25 free fermions in a polyomino of 14 squares

· · · A ·
B C D E ·
F G H I J
K L M N ·

A to N are unit squares. Spinless fermions fill the lowest 25 levels λₙ of the continuum −∇² in their union, which has hard walls. Bound each level and the total energy. Which level is sin πx sin πy?

Bounds are rounded outwards (lower ones down, upper ones up). Gaps and percentages come from the printed bounds.

With area 14, the Li–Yau bound on the sum is 2π×25²/14 ≥ 280.4. Cutting the region into rectangles, and freeing each side that isn't entirely wall, lowers every level. A rectangle's levels are π² times the sum of (half-waves/length)² along x and y:

piece | size | hard on | levels/π²
AE | 1×2 | right, top | (1/2)² + (1/4)² = 5/16; (1/2)² + (3/4)² = 13/16; (1/2)² + (5/4)² = 29/16; (3/2)² + (1/4)² = 37/16; too high: (3/2)² + (3/4)² = 45/16
BCDFGHKLM | 3×3 | left, bottom, top | (1/6)² + (1/3)² = 5/36; (1/2)² + (1/3)² = 13/36; (1/6)² + (2/3)² = 17/36; (1/2)² + (2/3)² = 25/36; (5/6)² + (1/3)² = 29/36; (1/6)² + 1 = 37/36; (5/6)² + (2/3)² = 41/36; (1/2)² + 1 = 5/4; (7/6)² + (1/3)² = 53/36; (5/6)² + 1 = 61/36; (1/6)² + (4/3)² = 65/36; (7/6)² + (2/3)² = 65/36; (1/2)² + (4/3)² = 73/36; (7/6)² + 1 = 85/36; (3/2)² + (1/3)² = 85/36; too high: (5/6)² + (4/3)² = 89/36
IN | 1×2 | bottom | 0 + (1/4)² = 1/16; 0 + (3/4)² = 9/16; 1 + (1/4)² = 17/16; 0 + (5/4)² = 25/16; 1 + (3/4)² = 25/16; too high: 1 + (5/4)² = 41/16
J | 1×1 | right, bottom, top | (1/2)² + 1 = 5/4; too high: (3/2)² + 1 = 13/4

Hard partitions raise every level:

piece | size | levels/π²
A, J | 1×1 | 1 + 1 = 2; too high: 1 + 2² = 5
BCDEFGHIKLMN | 4×3 | (1/4)² + (1/3)² = 25/144; (1/2)² + (1/3)² = 13/36; (1/4)² + (2/3)² = 73/144; (3/4)² + (1/3)² = 97/144; (1/2)² + (2/3)² = 25/36; (3/4)² + (2/3)² = 145/144; (1/4)² + 1 = 17/16; 1 + (1/3)² = 10/9; (1/2)² + 1 = 5/4; 1 + (2/3)² = 13/9; (3/4)² + 1 = 25/16; (5/4)² + (1/3)² = 241/144; (1/4)² + (4/3)² = 265/144; 1 + 1 = 2; (5/4)² + (2/3)² = 289/144; (1/2)² + (4/3)² = 73/36; (3/4)² + (4/3)² = 337/144; (3/2)² + (1/3)² = 85/36; (5/4)² + 1 = 41/16; (3/2)² + (2/3)² = 97/36; 1 + (4/3)² = 25/9; (1/4)² + (5/3)² = 409/144; (1/2)² + (5/3)² = 109/36; too high: (7/4)² + (1/3)² = 457/144

Crouzeix–Raviart levels μₙ on triangles of diameter at most h give 1/λₙ ≤ 1/μₙ + (0.1893h)² (Liu). This proves λ₂₇ ≥ 30.6, which lets the Lehmann–Goerisch method turn 26 piecewise polynomial Ritz functions into lower bounds. Level by level, there are four lower bounds and two upper ones:

n | ≥ cut | ≥ enclosing 5×4 box | ≥ Liu | ≥ Lehmann | ≤ Ritz | ≤ partitioned
1 | 0.61 | 1.01 | 1.66 | 1.66767 | 1.66768 | 1.72
2 | 1.37 | 2.19 | 3.36 | 3.38103 | 3.38105 | 3.57
3 | 3.08 | 2.86 | 4.93 | 4.94665 | 4.94666 | 5.01
4 | 3.56 | 4.04 | 6.17 | 6.20269 | 6.20271 | 6.65
5 | 4.66 | 4.16 | 6.65 | 6.67510 | 6.67512 | 6.86
6 | 5.55 | 5.94 | 9.37 | 9.42616 | 9.42618 | 9.94
7 | 6.85 | 6.02 | 9.79 | 9.85968 | 9.85971 | 10.49
8 | 7.95 | 6.93 | 10.30 | 10.36269 | 10.36270 | 10.97
9 | 8.01 | 7.13 | 11.40 | 11.46528 | 11.46530 | 12.34
10 | 10.14 | 8.78 | 13.30 | 13.37447 | 13.37448 | 14.26
11 | 10.48 | 9.10 | 13.57 | 13.67573 | 13.67575 | 15.43
12 | 11.24 | 10.26 | 14.44 | 14.53950 | 14.53953 | 16.52
13 | 12.33 | 10.48 | 16.01 | 16.11223 | 16.11225 | 18.17
14 | 12.33 | 11.44 | 17.12 | 17.24560 | 17.24561 | 19.74
15 | 14.53 | 11.86 | 18.02 | 18.18179 | 18.18182 | 19.74
16 | 15.42 | 12.33 | 19.41 | 19.59198 | 19.59206 | 19.74
17 | 15.42 | 13.42 | 19.60 | 19.73920 | 19.73921 | 19.81
18 | 16.72 | 14.82 | 19.75 | 19.92141 | 19.92146 | 20.02
19 | 17.82 | 15.42 | 22.31 | 22.54281 | 22.54292 | 23.10
20 | 17.82 | 15.81 | 22.39 | 22.61920 | 22.61932 | 23.31
21 | 17.88 | 16.18 | 24.52 | 24.74391 | 24.74428 | 25.30
22 | 20.01 | 16.67 | 25.92 | 26.23688 | 26.23736 | 26.60
23 | 22.82 | 17.00 | 26.06 | 26.33572 | 26.33634 | 27.42
24 | 23.30 | 18.97 | 27.33 | 27.69207 | 27.69271 | 28.04
25 | 23.30 | 19.73 | 28.19 | 28.56260 | 28.56364 | 29.89

Below, bracketing sums the cut and partitioned columns, and the finer Liu row and the last row sum theirs. The other rows are separate runs. Rows with a polynomial degree use Lehmann–Goerisch and Ritz, on meshes that are plain or graded towards the re-entrant corners. Liu's totals are compared with the last upper bound.

method | size | total ≥ | total ≤ | gap/upper | time
bracketing | 4 and 3 pieces | 303 | 415 | 27% | –
Liu, h = 0.35 | 636 edges | 348.8 | – | 12% | 0.1 s
Liu, h = 0.088 | 10608 edges | 391.5 | – | 0.91% | 2.4 s
degree 2 | 189 functions | no bound, as Ritz value 26 is 30.96 | 410.6 | – | 10 ms
degree 3 | 451 functions | 389.6 | 396.1 | 1.6% | 50 ms
degree 3, graded | 757 functions | 391.9 | 395.7 | 0.96% | 90 ms
degree 5, graded | 3051 functions | 395.1020 | 395.1059 | 0.00099% | 0.4 s

The function sin πx sin πy vanishes on every grid line, so 2π² = 19.739… is an exact level. Only the enclosure of λ₁₇ contains it, so it is that level, and simple. It has 14 nodal domains, where Courant's theorem allows 17.